Heat-bath dynamics of an Ising chain with second-neighbour coupling

Each site of an infinite chain has a spin + or −. A configuration's weight has a factor 4 for each pair of equal neighbours and 1/3 for each equal pair at distance 2. At rate 1 each site is redrawn given all the others. Bound the generator's gap Δ in equilibrium.

All bounds are rounded outwards (lower ones down, upper ones up), and net rates are rounded down. The percentage width comes from the printed bounds, as does the percentage after “at least”, which is rounded down.

Minus the generator is H = Σhᵢ, with projectors hᵢ = 1 − (conditional average over site i). In each context, with a dot for that site, the odds of +:− are
16:9 in ++·++
16:1 in ++·+− −+·++
1:9 in ++·−+ +−·++
1:1 in ++·−− +−·+− −+·−+ −−·++
1:144 in +−·−+
1:16 in +−·−− −−·−+
144:1 in −+·+−
9:1 in −+·−− −−·+−
9:16 in −−·−−

Path coupling gives Δ ≥ κ if a one-site difference between two copies always heals faster, by κ, than it spreads. It spreads to a neighbour at the difference of that neighbour's two flip rates. The worst contexts, one for each net rate:
context | healing rate | spreading rates at offsets −2,−1,1,2 | net
++++·+−++ | 1 | 128/425, 27/50, 27/290, 128/425 | −0.236
++++·+++− | 1 | 128/425, 27/50, 27/50, 128/2465 | −314/725
++++·−+−− | 1 | 128/425, 15/34, 15/34, 128/425 | −206/425
++++·++++ | 1 | 128/425, 27/50, 27/50, 128/425 | −58/85
+++−·+−−+ | 1 | 2/5, 27/50, 27/50, 2/5 | −22/25
So it fails.

H² is H plus anticommutators, and only nearby ones can be negative. They obey {hᵢ,hⱼ} ≥ −c(hᵢ + hⱼ), with c the largest canonical correlation below 1 between the two sites, given the rest. The leading cases at each distance, one for each nonzero value:
context | joint weights | c²
++··++ | [[16,9], [9,81]] | 1215²/(25·90·25·90) = 0.2916
++··+− | [[16,1], [9,9]] | 135²/(17·18·25·10) = 81/340
++··−+ | [[16,144], [1,144]] | 2160²/(160·145·17·288) = 81/1972
++··−− | [[16,16], [1,16]] | 240²/(32·17·17·32) = 0.1946
+−··+− | [[144,1], [1296,144]] | 19440²/(145·1440·1440·145) = 0.008668
++·+·++ | [[256,144], [144,9]] | 18432²/(400·153·400·153) = 0.0907
++·+·+− | [[256,16], [144,1]] | 2048²/(272·145·400·17) = 0.0156
++·+·−+ | [[16,144], [9,9]] | 1152²/(160·18·25·153) = 0.120
++·−·++ | [[1,9], [9,9]] | 72²/(10·18·10·18) = 4/25
++·−·−+ | [[1,144], [9,144]] | 1152²/(145·153·10·288) = 0.0208
+−·−·−+ | [[1,144], [144,2304]] | 18432²/(145·2448·145·2448) = 0.00270
So c ≤ 0.54 and 2/5 at distances 1 and 2: H² ≥ (1 − 2Σc)H has coefficient −22/25 and fails.

The transfer matrix on ++, +−, −+, −− is [[4,3,0,0], [0,0,1,12], [12,1,0,0], [0,0,3,4]]/3. From (9x² − 9x + 32)(9x² − 15x − 32) = 0 its top eigenvalue is (5 + 3√17)/6, with left vector (1, 0.3904, 0.3904, 1) and right (1, 1.562, 1.562, 1). Unrounded, these give P(+++) = 0.143, P(++−) = 0.168, P(+−+) = 0.0218, P(+−−) = 0.168, P(−++) = 0.168, P(−+−) = 0.0218, P(−−+) = 0.168, P(−−−) = 0.143, which add up to 1 before rounding.

Upper bounds. A test function Σₓe^(ikx)uₓ gives Δ ≤ f/S, its Dirichlet form over its variance, per site. Below, [w] is 1 where the string w occurs and 0 elsewhere. For u = spin at k = π/3, f sums probability × rate × |change|² over one direction of each move that contributes: ++(−→+)++ 0.01707 × 16/25 × 4; ++(−→+)+− 0.002222 × 16/17 × 4; ++(−→+)−+ 0.07998 × 1/10 × 4; ++(−→+)−− 0.06829 × 1/2 × 4; −+(−→+)++ 0.002222 × 16/17 × 4; −+(−→+)+− 0.0002891 × 144/145 × 4; −+(−→+)−+ 0.01041 × 1/2 × 4; −+(−→+)−− 0.008886 × 9/10 × 4; +−(−→+)++ 0.07998 × 1/10 × 4; +−(−→+)+− 0.01041 × 1/2 × 4; +−(−→+)−+ 0.04163 × 1/145 × 4; +−(−→+)−− 0.03555 × 1/17 × 4; −−(−→+)++ 0.06829 × 1/2 × 4; −−(−→+)+− 0.008886 × 9/10 × 4; −−(−→+)−+ 0.03555 × 1/17 × 4; −−(−→+)−− 0.03035 × 9/25 × 4. S is the Fourier sum of the covariances at all distances, and both come from unrounded values. The best few distinct bounds from each length of string, with k the best multiple of π/2 or π/3 for each u:
u | mean | covariance at distance 0, 1, … | k | S | f | Δ ≤
spin | 0 | 1.00, 0.243, −0.340 | π/3 | 2.015 | 0.5659 | 0.281
[++] | 0.311 | 0.214, 0.0466, −0.0306 | π/3 | 0.408 | 0.157 | 0.385
[+−] | 0.189 | 0.154, −0.0359, −0.0333 | π/3 | 0.1560 | 0.08613 | 0.553
[+++] | 0.143 | 0.123, 0.0454, 0.00988 | π/3 | 0.1951 | 0.1408 | 0.722
[++−] | 0.168 | 0.139, −0.0281, −0.0281 | π/3 | 0.1590 | 0.08603 | 0.542
[++−−] | 0.148 | 0.126, −0.0220, −0.0220, −0.0220 | π/3 | 0.1585 | 0.08586 | 0.542
Optimizing u on 3, 4, 5, 7, 9 sites (4, 8, 16, 64, 256 parameters, 0.5 s) gives Δ ≤ 0.227, 0.222, 0.222, 0.221, 0.221 at k = 5π/12, 19π/48, 19π/48, 19π/48, 19π/48.

Lower bounds. Let εₘ be the least nonzero level of m consecutive terms with the worst fixed boundary. Terms more than 2 apart commute, so their products are ≥ 0, and ‖h‖ ≤ 1. Squaring the block and adding its translates, as Knabe did, then gives Δ ≥ (mεₘ − 2²)/(m − 2), which no length below makes positive. A semidefinite program also finds a γ for which H² − γH splits into positive m-term pieces and positive distant products, so Δ ≥ γ.
m | largest matrix | εₘ ≥ | that boundary | unknowns in the program | γ | seconds
3 | 8 | 0.4820 | ++…+− | 96 | 0.118 | 0.06
4 | 16 | 0.3265 | ++…−− | 448 | 0.172 | 0.1
5 | 32 | 0.3392 | ++…−+ | 1920 | 0.197 | 2
6 | 64 | 0.2949 | ++…++ | 7936 | 0.204 | 79
7 | 128 | 0.2962 | ++…++ | – | not run | 0.09
8 | 256 | 0.2874 | ++…−− | – | not run | 0.5

So 0.204 ≤ Δ ≤ 0.221, a width of 7.7% of the upper bound. The level ε₈ exceeds Δ by at least 30%.